Is there a gap in a qutrit chain with the move 10 ↔ 22?

Each site of an infinite chain has the states |0⟩, |1⟩, |2⟩, and H = Σhᵢ, where hᵢ acts on 2 consecutive sites as P₁ + P₂, with orthogonal projectors on
P₁: 2|10⟩ − 3|22⟩
P₂: |11⟩
Bound Δ, the infimum of the positive spectrum over all finite defects and domain walls between zero-energy states.

All bounds are rounded outwards (lower ones down, upper ones up). The percentage width comes from the printed bounds.

The moves conserve the count 2N(1) + N(2). Up to period 3, the repeating patterns on which no term acts are 0, 02, 12, 002 and 012.

Upper bounds. H maps a finite defect in such patterns only to other shapes and positions of it, and any positive level among these is at least Δ. A search of thousands of defects for low levels gave these examples:
- …000 11 000… and …000 122 000… form a closed class, which stays in place. On it 13H = [[17,−6], [−6,9]]. Here the lowest level is (13 − 2√13)/13 ≤ 0.4453.
- …000 21 000…, …000 222 000… and …000 102 000… form a closed class, which stays in place. On it 13H = [[4,−6,0], [−6,18,−6], [0,−6,4]]. Here there is 1 zero mode, and the next level is 4/13.
- …2121 000…, …1212 22 000… and …2121 102 000… form a closed class, which stays in place. On it 13H = [[4,−6,0], [−6,18,−6], [0,−6,17]]. Here the lowest level is (13 − √133)/13 ≤ 0.112880.

On 3 sites, h₁+h₂ splits the strings on which it acts into connected classes:
010 022 (and 2 more with this spectrum): [[4,−6], [−6,9]]/13, eigenvalues 0, 1
011 (and 2 more with this spectrum): 1
102 210 222: [[4,0,−6], [0,4,−6], [−6,−6,18]]/13, eigenvalues 0, 4/13, 22/13
110 122: [[17,−6], [−6,9]]/13, characteristic polynomial 13x² − 26x + 9, eigenvalues (13 − 2√13)/13, (13 + 2√13)/13
111: 2

A short certificate, checked exactly, is M = 0.245{h₁,h₂} + 0.455{h₂,h₃} + 0.3{h₃,h₄} + 0.6{h₁,h₃} + 0.4{h₂,h₄} + {h₁,h₄} + ΣᵢΣ_P aᵢ(P) Pᵢ ≥ 0, where h = ΣP:
projector | a₁, a₂, a₃, a₄ | 1 − Σa
P₁ | 0.092, 0.316, 0.39, 0.167 | 0.035
P₂ | 0.3, 0.49, 0.17, 0.005 | 0.035
The anticommutators have total weight 1 at each distance up to 3, as in H², and farther terms commute and have products ≥ 0. So the translates of M add up to at most H² − 0.035H, and Δ ≥ 0.035.

Lower bounds. Let εₘ be the least nonzero level of m consecutive terms with open ends. Terms more than 1 apart commute, so their products are ≥ 0, and ‖h‖ ≤ 1. Squaring the block and adding its translates, as Knabe did, then gives Δ ≥ (mεₘ − 1)/(m − 1), which no length below makes positive. Gosset and Mozgunov's weights j(m + 1 − j) on the terms give (ε₇ − 1/12) at m = 7. More flexibly, a semidefinite program makes Σᵢⱼhᵢhⱼ/(m − |i − j|) − γΣhᵢ/m + Y⊗1 − 1⊗Y ≥ 0 on the block, where Y acts on the excited states of m − 1 terms, within each class of strings that they connect. Over all translates Y cancels and only distant products are missing, so H² ≥ γH and Δ ≥ γ.
m | largest matrix | εₘ ≥ | in the class of | Gosset–Mozgunov | unknowns in Y | γ | seconds
2 | 3 | 4/13 | 102 | none | 2 | fails (≈ −0.38) | 0.02
3 | 5 | 0.1128 | 1102 | none | 13 | 0.0358 | 0.1
4 | 8 | 0.1128 | 01102 | none | 63 | 0.0923 | 0.4
5 | 13 | 0.1128 | 001102 | none | 268 | 0.112879 | 1
6 | 21 | 0.1128 | 0001102 | 0.00586 | – | not run | 0.2
7 | 34 | 0.1128 | 00001102 | 0.0294 | – | not run | 0.6

What mattered at m = 5. Each version of that inequality is limited by a worst block state (uncertified), whose products at distance 0, 1, … add up to about the best γ, in units of its energy. With Y = 0 it has 6, 21, 32, 29, 12% of its energy on successive terms (averaged over degenerate states), whereas Y forces equal shares.
version | % of its energy in the leading parts of h | products by distance | γ
Y = 0 | P₁: 80, P₂: 20 | 1.000, −1.109, ≈0, ≈0, ≈0 | none
no products beyond distance 1 | P₁: 100, the rest: <1 | 1.000, −1.065 | none
full | P₁: 80, P₂: 20 | 1.000, −0.887, ≈0, ≈0, ≈0 | 0.112879

So 0.112879 ≤ Δ ≤ 0.112880, a width of under 0.001% of the upper bound.